A two-dimensional donor with Rashba coupling, in a Zeeman field

In effective atomic units, H = ½p² + 2(σ_xp_y − σ_yp_x) − σ_z − 1/r, with Pauli matrices σ. Enclose E, the lowest level with J_z = L_z + σ_z/2 = −3/2, in the 2D continuum.

Bounds are rounded outwards (lower ones down, upper ones up), and each ε up to which W ≥ 0 is proved is rounded down. Gaps and percentages come from the printed numbers.

Without the attraction, H₀ has the lowest band ½p² − √((2p_y)² + (2p_x)² + 1²). At its minimum the spin makes an angle with the field whose cosine is 0.25, and the energy is E₀ = −2²/2 − 1²/8 = −2.125.

Absorbing the coupling into a matrix gauge field costs at most (4 + 4)/2, so the diamagnetic inequality gives E ≥ −2 − 4 − 1 = −7. Giving 0.125p² to the attraction puts its lowest level in this sector, n = 3/2, at −(2/9)/0.25. Then the band of H₀ − 0.125p² starts at −2²/1.5 − 0.75·1²/8 = −265/96. Together, E ≥ −3.6494. From above, the trial function r e^(−λr) with n, m, spin = 3/2, −1, ↓ has ⟨H⟩ = 0.5λ² − (2/3)λ + 1, and λ = 0.67 gives E ≤ 0.7778.

To prove E ≥ ε, show that H − ε has no negative eigenvalue. For a share t of the kinetic energy, write H − ε = [t(p² + λ²)/2 − 1/r] + W. The bracket is diagonal in the Sturmians, which are Coulomb functions with the common exponent λ and ⟨1/r⟩ = 1. Its entries are tλn − 1, with n = radial nodes + |m| + ½, so only the first few are negative. If W ≥ 0, then W ≥ WP(PWP)⁻¹PW for any projector P (Aronszajn), and with P on a few Sturmians that leaves a finite matrix. For one function φ, with w = ⟨s, Wφ⟩ on each Sturmian s, the determinant changes sign, so that one negative eigenvalue is lifted, if ⟨φ, Wφ⟩ + Σw²/(tλn − 1) < 0. Sturmians left out of a table have w = 0.

Take t = 0.2, λ = 2.5 and ε = −3.23. Then the band of H₀ − 0.1p² starts at −2²/1.6 − 0.8·1²/8 = −2.6. That is at least ε + tλ²/2 = −2.605, so W ≥ 0. For the single Sturmian φ with n, m, spin = 3/2, −1, ↓,
  Wφ = [3/r + 0.105 + 2(σ_xp_y − σ_yp_x) − σ_z]φ.
The table has each operator's element between s and φ at λ = 1. By scaling, w is their sum with the weights 0.105/2.5 = 0.042, 2 and −1/2.5 = −0.4, plus 3 for s = φ.
s (n, m, spin) | overlap | σ_xp_y − σ_yp_x | σ_z | w | tλn − 1 | w²/(tλn − 1)
3/2, −1, ↓ | 3/2 | 0 | −3/2 | 3.663 | −0.25 | −53.67
5/2, −1, ↓ | −√3/2 | 0 | √3/2 | −0.3828 | 0.25 | 0.5861
5/2, −2, ↑ | 0 | −√3 | 0 | −3.464 | 0.25 | 48.00
The last column and ⟨φ, Wφ⟩ = 3.663 add up to −1.4 < 0. That lifts the bracket's only negative entry, so E ≥ −3.23.

Now P takes all Sturmians with n ≤ N. The upper bound is Rayleigh–Ritz's in the same shells, with its own λ, and both are checked in interval arithmetic.
N | functions | λ | t | lower | upper | gap/binding | seconds, given λ
3/2 | 1 | 2.4 | 0.21 | −3.24 | 0.8 | 4.6 | 0.009
5/2 | 3 | 2.4 | 0.19 | −3.14 | −2.78 | 0.41 | 0.009
7/2 | 5 | 2.4 | 0.176 | −3.044 | −2.909 | 0.15 | 0.01
11/2 | 9 | 2.4 | 0.17 | −3.0042 | −2.986 | 0.021 | 0.009
15/2 | 13 | 2.4 | 0.169 | −2.99893 | −2.9969 | 0.0023 | 0.01
21/2 | 19 | 2.4 | 0.169 | −2.998287 | −2.998220 | 7.7e-5 | 0.01
29/2 | 27 | 2.4 | 0.169 | −2.99826023 | −2.99825962 | 7.0e-7 | 0.01
λ and t are only roughly tuned in each row, so a row can do worse than an earlier bound. The binding energy obeys 0.87325962 ≤ E₀ − E ≤ 0.87326023, and relative gaps use its lower end. The earlier lower bounds fall short of the best upper one by 458% (diamagnetic inequality), 75% (shared kinetic energy) and 27% (one-function projection).

Perturbation theory from −2/9 adds 1 at first order, and −8 (|m| = 2) at second order. Its total, −7.22, is below the best lower bound by 483% of the binding energy.

At N = 21/2 and λ = 2.4, a small t leaves more Sturmians with tλn < 1, and a large t makes W ≥ 0 fail sooner:
t | 1/(tλ) | W ≥ 0 is proved up to ε = | lower
0.02 | 20.8 | −2.2210 | none found
0.04 | 10.4 | −2.3186 | −3.0060
0.09 | 4.63 | −2.5708 | −2.99848
0.169 | 2.47 | −2.9974 | −2.998287
0.33 | 1.26 | −4.0193 | −4.02

The best Ritz function's moments (uncertified), with the first trial's in brackets, are ⟨1/r⟩ ≈ 1.12 (0.447), ⟨r⟩ ≈ 1.10 (2.99), ⟨σ_xp_y − σ_yp_x⟩ ≈ −2.27 (0) and ⟨σ_z⟩ ≈ 0.172 (−1.00). The weights of abs(m) = 1 and 2 are 0.4139 and 0.5861.

Other levels, bounded the same way:
sector | level | lower | upper | level − E ≥ | ≤
J_z = 1/2 | 1 | −5.45516 | −5.45515 | −2.45691 | −2.45688
J_z = −1/2 | 1 | −4.80116 | −4.80115 | −1.80291 | −1.80288
J_z = 3/2 | 1 | −3.10937 | −3.10933 | −0.11112 | −0.11106

The sector's lowest level of H + gσ_z is concave in g, and its slope is the mean ⟨σ_z⟩. So the chords between lower bounds at ±g and E ≤ −2.99825962 enclose that mean.
g | lower at g | lower at −g | mean ≥ | ≤
0.3 | −2.95686651 | −3.06016924 | 0.137 | 0.207
0.03 | −2.99319570 | −3.00353014 | 0.1687 | 0.1757
0.003 | −2.99774454 | −2.99877813 | 0.1716 | 0.1729